The third electron miniband of a nonpolar ZnO/MgZnO superlattice with four layers in 8 nm

At zero in-plane momentum, an electron's envelope u(z) has H = −(d/dz) p (d/dz) + V, with p = (38.1/m) meV nm² for a relative mass m. These model layers repeat without end:

layer | material | d (nm) | V (meV) | m
1 | Mg0.3Zn0.7O | 1 | 420 | 0.3
2 | ZnO | 3.5 | 0 | 0.24
3 | Mg0.3Zn0.7O | 1 | 420 | 0.3
4 | ZnO | 2.5 | 0 | 0.24

Enclose miniband 3 for all Bloch vectors, in meV.

All bounds are rounded outwards (lower ones down, upper ones up). Widths, gaps and percentages come from the printed bounds.

A free (Neumann) cut lets u jump, so it can only lower the levels. A hard (Dirichlet) one forces u = 0, and can only raise them. Neither leaves any dependence on the Bloch vector. Cutting all four interfaces leaves boxes with levels V + p(jπ/d)², from j = 0 if free and j = 1 if hard. Here p ≈ 127.0, 158.75, 127.0, 158.75 and pπ²/d² ≈ 1253, 127.9, 1253, 250.7. Rounded outwards, the free levels start 0, 0, 127, 250 and the hard ones 128, 251, 512, 1003.

Cutting through the middles of layers 1 and 3 leaves two wells.

between layers | lowest free levels ≥ | lowest hard levels ≤
1 and 3 | 53.5, 213.6, 477.1 | 77.9, 312.5, 705.9
3 and 1 | 80.6, 320.3 | 129.0, 519.5

Sorted, these put miniband 3 in [213.6, 312.5] and miniband 4 above 320.3, which proves a gap between them.

Each level is certified by a count. A layer's solution with end values u and w gives ⟨H − E⟩ = a(u² + w²) − 2buw, where q = √(|E − V|/p), a = pq cot qd and b = pq/sin qd (hyperbolic if E < V). Adding these forms gives an exact Schur complement, a cyclic matrix in which neighbouring interfaces couple by −b (the last by +b if u is antiperiodic). So the levels below E number Σ ⌊qd/π⌋, over layers with E > V, plus that matrix's negative pivots (Wittrick–Williams).

By Floquet theory the bottom of miniband 3 is the third periodic level. At E = 239.7, with p and q unrounded in the later columns:

layer | E − V | q | qd | a | b
1 | −180.3 | 1.1915 | 1.192 | 182.09 | 101.28
2 | 239.7 | 1.2288 | 4.301 | 85.16 | −212.85
3 | −180.3 | 1.1915 | 1.192 | 182.09 | 101.28
4 | 239.7 | 1.2288 | 3.072 | −2797.35 | 2804.14

From the interface before layer 1, the diagonal is −2615.26, 267.25, 267.25, −2615.26 and the corner entry −2804.14. These rounded entries have pivots −2615, 271, 100, 0.64, of the same signs as the exact ones, so the count is 1 + 1 = 2 and the bottom is above 239.7.

The top of miniband 3 is the third antiperiodic level. At E = 266.5:

layer | E − V | q | qd | a | b
1 | −153.5 | 1.0994 | 1.099 | 174.467 | 104.615
2 | 266.5 | 1.2957 | 4.535 | 36.913 | −208.972
3 | −153.5 | 1.0994 | 1.099 | 174.467 | 104.615
4 | 266.5 | 1.2957 | 3.239 | 2101.559 | −2111.601

From the interface before layer 1, the diagonal is 2276.026, 211.380, 211.380, 2276.026 and the corner entry −2111.601. These rounded entries have pivots 2276, 207, −0.020, 2297, of the same signs as the exact ones, so the count is 2 + 1 = 3 and the top is below 266.5.

Bisecting on the same count gives the levels for each choice of cut:

cut at | bottom ≥ | top ≤ | excess over the last row's width | time
every interface | 127 | 512 | 1340% | –
every barrier | 213.6 | 312.5 | 270% | 0.1 s
middle of layer 1 only | 231.1 | 279.9 | 83% | 34 ms on average
middle of layer 2 only | 109 | 267 | 491% | –
middle of layer 3 only | 231.1 | 279.9 | 83% | –
middle of layer 4 only | 109 | 374 | 891% | –
no cut | 239.74 | 266.47 | – | 27 ms

The free cut in layer 1 loses about 8.6 at the bottom. Adding γu² just after it and subtracting γu² just before it changes nothing in the uncut crystal, but makes the bound 237.36 at γ = 43, 239.74 at γ = 86 and 215.95 at γ = 170 meV nm. These γ are chosen from the uncut crystal's edge state, as about half, once and twice its p(du/dz)/u ≈ 85.5 there.

With no cut, the bottom is also at most 239.75 and the top at least 266.46, so the width lies in [26.71, 26.73]. Miniband 2 ends in [109.85, 109.86], so the gap below lies in [129.88, 129.90]. Miniband 4 starts in [373.25, 373.26], so the gap above lies in [106.78, 106.80].